The Hartree–Fock weight in ClSN, from energy moments

ClSN lies in the yz plane, with z pointing from S to N and Cl on the +y side. It has Cl–S = 2.24 Å, S–N = 1.46 Å and ∠ClSN = 119°. Ĥ is the Coulomb Hamiltonian of 14 electrons (26 more are frozen) in 10 orbitals: 12a′² 13a′² 14a′² 3a″² 15a′² 4a″² 16a′² of Hartree–Fock (RHF) in cc-pVDZ, and the 3 virtual combinations closest to the STO-3G space. Its rounded integrals define a finite-basis problem, not the continuum one. Energies are in mEh, with totals counted from E(RHF) = −911.391 Eh. The Fock levels are 12a′ −836 (57% on S), 13a′ −615 (49% on N), 14a′ −592 (57% on N), 3a″ −562 (63% on S), 15a′ −452 (96% on Cl), 4a″ −446 (90% on Cl), 16a′ −415 (52% on Cl), 5a″ 88 (65% on N), 17a′ 100 (53% on S) and 18a′ 513 (58% on S). Percentages are uncertified weights of orbitals on atoms and, below, of vectors in excitations i → a of the RHF determinant (only the largest are listed).

ψ is the lowest of 2528 ¹A′ states (in Cs), with energy E₀. Bound w = |⟨Φ|ψ⟩|², for the RHF determinant Φ, from its Lanczos coefficients a_k (diagonal) and b_k, which encode its energy moments, and a sharp floor under the second level. Bounds are rounded outwards. Widths are taken from the printed bounds; other table entries, intermediate steps and diagnostics use unrounded values.

As exceptions, (V/D)², the share of the variance and the share of the slack come from the printed numbers.

The second ¹A′ level (53% 4a″ → 5a″), rounded down, is β = 111. A verified Cholesky factorization of Ĥ − β plus a rank-one term proves that only ψ lies below it (this step needs the whole matrix, and is not timed below). So w is Φ's whole weight below 111. These are the heaviest excitations in ψ, each with the norm V and mean energy D of its part of ĤΦ, and the first-order weight (V/D)² (all uncertified):
excitation | coupling V | energy D | (V/D)² | weight in ψ
16a′² → 17a′² | 92 | 582 | 0.025 | 0.016
3a″² → 5a″² | 112 | 802 | 0.020 | 0.012
4a″ 16a′ → 5a″ 17a′ | 66 | 769 | 0.0074 | 0.0085
3a″ → 5a″ | 0 | – | 0 | 0.0070
13a′ 3a″ → 5a″ 17a′ | 95 | 866 | 0.012 | 0.0070

Their V² make up 26% of the variance, b₁² = 362.30². With a₁ = 0, Cantelli's inequality gives w ≥ 111²/(111² + 362.30²) ≈ 0.085. Next, a₂ = 1477.44, so the Ritz values are 738.72 ∓ √(738.72² + 362.30²) = −84.06 and 1561.50. As E₀ is below the first, averaging (Ĥ − 1561.50)² in Φ gives w ≤ (362.30² + 1561.50²)/1645.56² ≈ 0.949 (Gauss). For the other side, the pivots of the Lanczos matrix minus β start from d₁ = −111, with d₂ = 1477.44 − 111 + 362.30²/111 = 2549.0. Closing the chain with a* = β + b₂²/d₂ = 111 + 747.30²/2549.0 = 330.1 makes β an eigenvalue, with the levels −205.3, 111 and 1901.8 (Gauss–Radau) and the lowest eigenvector (1, −0.5665, 0.7908). No spectrum with these moments has less weight below β (Chebyshev–Markov–Stieltjes), so w ≥ 1/(1 + 0.5665² + 0.7908²) ≈ 0.513.

Repeating this for 10 steps (24 ms to find a_k and b_k), the lowest levels also enclose E₀ (Lehmann, Ritz). The last column uses the uncertified w = 0.8746:
k | a_k | b_k | d_k | a* | E₀ ≥ | E₀ ≤ | w ≥ | w ≤ | width/(1 − w)
1 | 0 | 362 | −111 | −1072 | −1182.6 | 0 | 0.085 | 1 | 7.3
2 | 1477 | 747 | 2549 | 330 | −205.3 | −84.0 | 0.513 | 0.949 | 3.5
3 | 2266 | 1163 | 1936 | 810 | −128.7 | −98.0 | 0.756 | 0.926 | 1.4
4 | 2312 | 1322 | 1502 | 1274 | −115.5 | −103.1 | 0.826 | 0.911 | 0.68
5 | 2597 | 1336 | 1323 | 1459 | −111.8 | −106.1 | 0.850 | 0.898 | 0.38
6 | 3742 | 2588 | 2283 | 3044 | −110.5 | −107.2 | 0.860 | 0.892 | 0.26
7 | 5404 | 2515 | 2360 | 2790 | −109.9 | −108.0 | 0.865 | 0.886 | 0.17
8 | 5629 | 2696 | 2838 | 2672 | −109.6 | −108.4 | 0.869 | 0.882 | 0.10
9 | 4851 | 2051 | 2179 | 2042 | −109.31 | −108.78 | 0.8716 | 0.8785 | 0.055
10 | 4240 | 2187 | 2198 | 2286 | −109.20 | −108.91 | 0.8729 | 0.8770 | 0.033

At k = 3, 70% of the slack is in the lower bound, whose spectrum puts 0.19 at 111. The true second level has 0.021, and the heaviest excited levels have 0.021 at 112 (53% 4a″ → 5a″), 0.0095 at 173 (33% 16a′ → 17a′) and 0.0082 at 215 (57% 14a′ → 17a′), uncertified. Lowering β to 1 or −65 would leave w ≥ 0.479 or 0.082. Knowing E₀ = −109.08 would give Eckart's w ≥ 111/220.08 ≈ 0.504, and Gordon's w ≤ 1/(1 + (109.08/362.30)²) ≈ 0.917, and then [0.816, 0.898] at k = 2, [0.857, 0.886] at k = 3 and [0.867, 0.880] at k = 4.

Varying Cl–S, with new orbitals each time:
Cl–S | b₁ | a₂ | b₂ | β | w ≥ (Cantelli) | w at k = 2 | w later | heaviest excitation
1.90 Å | 328 | 1500 | 718 | 185 | 0.241 | [0.693, 0.959] | [0.9002, 0.9032] at k = 9 | 1.2% 4a″ 16a′ → 5a″ 17a′
2.24 Å | 362 | 1477 | 747 | 111 | 0.085 | [0.513, 0.949] | [0.8729, 0.8770] at k = 10 | 1.6% 16a′² → 17a′²
2.60 Å | 388 | 1485 | 760 | 47 | 0.014 | [0.325, 0.944] | [0.8694, 0.8728] at k = 11 | 2.0% 16a′² → 17a′²
3.00 Å | 402 | 1497 | 764 | −6 | none | [0.160, 0.941] | [0.8719, 0.8757] at k = 12 | 2.2% 14a′ 3a″ → 17a′ 5a″
3.60 Å | 397 | 1485 | 724 | −50 | none | [0.045, 0.941] | [0.8627, 0.8667] at k = 18 | 2.6% 16a′² → 17a′²

So w falls at each step up to 2.60 Å.